Error bounds on the dipole moment μ_z of the propargyl radical

The propargyl radical, H₂CCCH, is planar (yz), with C–C′–C″–H′ in that order along the twofold axis z. It has C–H = 1.09 Å, C–C′ = 1.37 Å, C′–C″ = 1.23 Å, C″–H′ = 1.07 Å and ∠HCC′ = 121°. Ĥ is the Coulomb Hamiltonian of 9 electrons (12 more are frozen) in 9 orbitals: 7a₁² 1b₂² 1b₁² 2b₂² 2b₁¹ of Hartree–Fock (ROHF) in cc-pVDZ, and the lowest 4 of the 7 virtual combinations closest to the STO-3G space. Its rounded integrals define a finite-basis problem, not the continuum one. Energies are in mEh, with totals counted from E(ROHF) = −115.243 Eh. The spin-averaged Fock levels are 7a₁ −646 (36% on C), 1b₂ −612 (50% on C), 1b₁ −431 (50% on C′), 2b₂ −385 (50% on C″), 2b₁ −126 (81% on C), 3b₂ 314 (46% on C″), 3b₁ 401 (50% on C′), 8a₁ 507 (36% on C″) and 9a₁ 605 (47% on H). Percentages are uncertified weights of orbitals on sets of like atoms and, below, of vectors in excitations i → a of the ROHF determinant (only the largest are listed).

ψ is the lowest of 2212 ²B₁ states (in C₂v), and A is the dipole moment μ_z, Σqz over all charges q, about the centre of nuclear charge (in D). Operators are projected on these states. Enclose ⟨A⟩ in ψ from the means E, a and standard deviations σ, Δ of Ĥ, A in trial states φ: configuration interaction truncated by excitation rank. A sharp floor under the second level may be used. Bounds are rounded outwards. Widths are taken from the printed bounds; other table entries, intermediate steps and diagnostics use unrounded values.

As an exception, ratios quoted in the text come from the printed numbers. Bounds on sin θ and the margin after ± are rounded up, and the worst-case cos θ down.

The one-electron matrix of A has the rounded eigenvalues −7.91, −6.47, −6.19, −0.58, 0.06, 2.32, 6.13, 7.58, 7.93, and the frozen electrons add −10.78. Filling the unrounded ones from either end with 5 up spins and 4 down spins gives A₋ = −53 ≤ A ≤ A₊ = 37.2. Shell by shell, ROHF gives −10.783 (frozen electrons) + 2×2.065 (7a₁) + 2×6.489 (1b₂) − 2×2.402 (1b₁) − 2×2.805 (2b₂) + 3.760 (2b₁) ≈ −0.33. The determinant's Δ² = 2×3.47² (2b₂ → 3b₂) + 3.53² (1b₁ → 2b₁) + 2×2.49² (7a₁ → 8a₁) + 3.44² (2b₁ → 3b₁) + 2×1.76² (1b₁ → 3b₁) + 2×0.810² (1b₂ → 3b₂) + … ≈ 8.28², and its σ² = 297² is 30% 1b₁ 2b₂ → 3b₂ 3b₁, 16% 2b₂² → 3b₂² and 14% 1b₁² → 3b₁². The second ²B₁ level (67% 1b₁ → 2b₁), rounded down, is β = 103. A verified Cholesky factorization of Ĥ − β plus a rank-one term proves that only ψ lies below it (this step needs the whole matrix, and is not timed below).

Write ψ = φ cos θ + χ sin θ, with χ ⊥ φ. Any admixture of levels above β adds to the spread of φ's energy, so (Temple, Eckart) tan θ ≤ σ/(β − E), which for CISD is 77.56/(103 + 71.8): at worst, sin θ = 0.406 and cos θ = 0.9138. If B ⪰ 0 has mean b in φ, Cauchy–Schwarz gives ⟨B⟩ ≥ ⟨ψ|B|φ⟩²/b ≥ (b cos θ − Δ sin θ)²/b for a positive bracket (Weinhold). Here a = −0.20 and Δ = 6.869. For B = A + 53 the bracket is 52.80×0.9138 − 6.869×0.406 = 45.46, so ⟨A⟩ ≥ −53 + 45.46²/52.80 ≈ −13.9. For B = 37.2 − A the bracket is 37.40×0.9138 − 6.869×0.406 = 31.39, so ⟨A⟩ ≤ 37.2 − 31.39²/37.40 ≈ 10.9. Without Δ, the bound a ± (A₊ − A₋) sin θ = −0.20 ± 36.6 is 3.0 times as wide.

The same steps for each trial state, with the milliseconds taken to find it, give:
φ | dimension | ms | E | σ | a | Δ | sin θ ≤ | lower | upper
ROHF | 1 | <0.1 | 0.0 | 297 | −0.33 | 8.28 | 0.945 | −51.4 | 36.7
CIS | 13 | 0.3 | −13.6 | 275 | −0.08 | 7.93 | 0.921 | −49.7 | 35.8
CISD | 118 | 0.9 | −71.8 | 77.6 | −0.20 | 6.87 | 0.406 | −13.9 | 10.9
CISDT | 538 | 16 | −73.2 | 63.3 | −0.17 | 6.81 | 0.339 | −10.5 | 8.3
CISDTQ | 1294 | 230 | −75.2 | 8.66 | −0.17 | 6.73 | 0.0486 | −1.0 | 0.6
CISDTQ5 | 1924 | 720 | −75.2 | 5.59 | −0.17 | 6.73 | 0.0314 | −0.65 | 0.29
CISDTQ56 | 2171 | 1100 | −75.2 | 0.285 | −0.173 | 6.73 | 0.00160 | −0.195 | −0.151

The ROHF value, −0.33004, is first excluded by CISDTQ56, and that proves that correlation in this space raises ⟨A⟩ by 0.135 to 0.180 D. ⟨A⟩ is negative, as CISDTQ56 is the first to prove. The width at CISDTQ56 is 28% of 0.157, the distance from ROHF's −0.330 to the uncertified true −0.173.

Diagonalization (uncertified) gives E₀ = −75.25 and ⟨A⟩ = −0.1729, and locates the slack. For some of the trial states, the table compares the bound on sin θ that an exact E₀ would allow with the true value, and then shows what the error χ is made of and how much it changes ⟨A⟩:
φ | E − E₀ | Eckart's √((E − E₀)/(β − E₀)) | true sin θ | χ | unsigned cosine of χ and (A − a)φ | linear term, sin 2θ ⟨χ, Aφ⟩ | ⟨A⟩ − a
CISD | 3.4 | 0.14 | 0.049 | 45% quadruples | 0.034 | 0.023 | 0.027
CISDT | 2.0 | 0.11 | 0.034 | 92% quadruples | 0.0044 | −0.0021 | 0.00018
CISDTQ | 0.023 | 0.012 | 0.0027 | 63% 5-fold excitations | 0.011 | 0.00041 | 0.00041
CISDTQ5 | 0.0089 | 0.0071 | 0.0016 | 98% 6-fold excitations | 0.0021 | −4.5×10⁻⁵ | −4.0×10⁻⁵
CISDTQ56 | 1.6×10⁻⁵ | 0.00031 | 5.7×10⁻⁵ | 80% 7-fold excitations | 0.00056 | 4.3×10⁻⁷ | 3.8×10⁻⁷

At CISDT, the bound on sin θ is 10 times the truth: it allows for an error only 178 above E₀, while the root-mean-square excitation is 1850. For CISDT, (A − a)φ is 89% singles and χ mainly quadruples, and taking the two as parallel overstates the linear term 230-fold.

With CISDTQ56's sin θ ≤ 0.00160, other observables are bounded too:
observable | range | ROHF | a | Δ | lower | upper
number of promoted electrons, the total occupation of the orbitals that ROHF leaves empty | [0, 8] | 0 | 0.1213 | 0.461 | 0.1198 | 0.1229
quadrupole moment Θ_xx, ½Σq(3x² − r²) over all charges q, about the centre of nuclear charge (in ea₀²) | [−18.9, 22.2] | −3.64 | −3.506 | 4.08 | −3.520 | −3.493

Varying C–H, with new orbitals, CISDTQ56 gives:
C–H | β − E | σ | sin θ ≤ | range | a | Δ | lower | upper
0.90 Å | 175 | 0.122 | 0.000696 | [−54.2, 28.4] | −0.193 | 6.75 | −0.203 | −0.183
1.09 Å | 178 | 0.285 | 0.00160 | [−53, 37.2] | −0.173 | 6.73 | −0.195 | −0.151
1.30 Å | 178 | 0.348 | 0.00196 | [−57.5, 39.6] | 0.037 | 6.83 | 0.010 | 0.065

So ⟨A⟩ has opposite signs at 1.09 Å and 1.30 Å.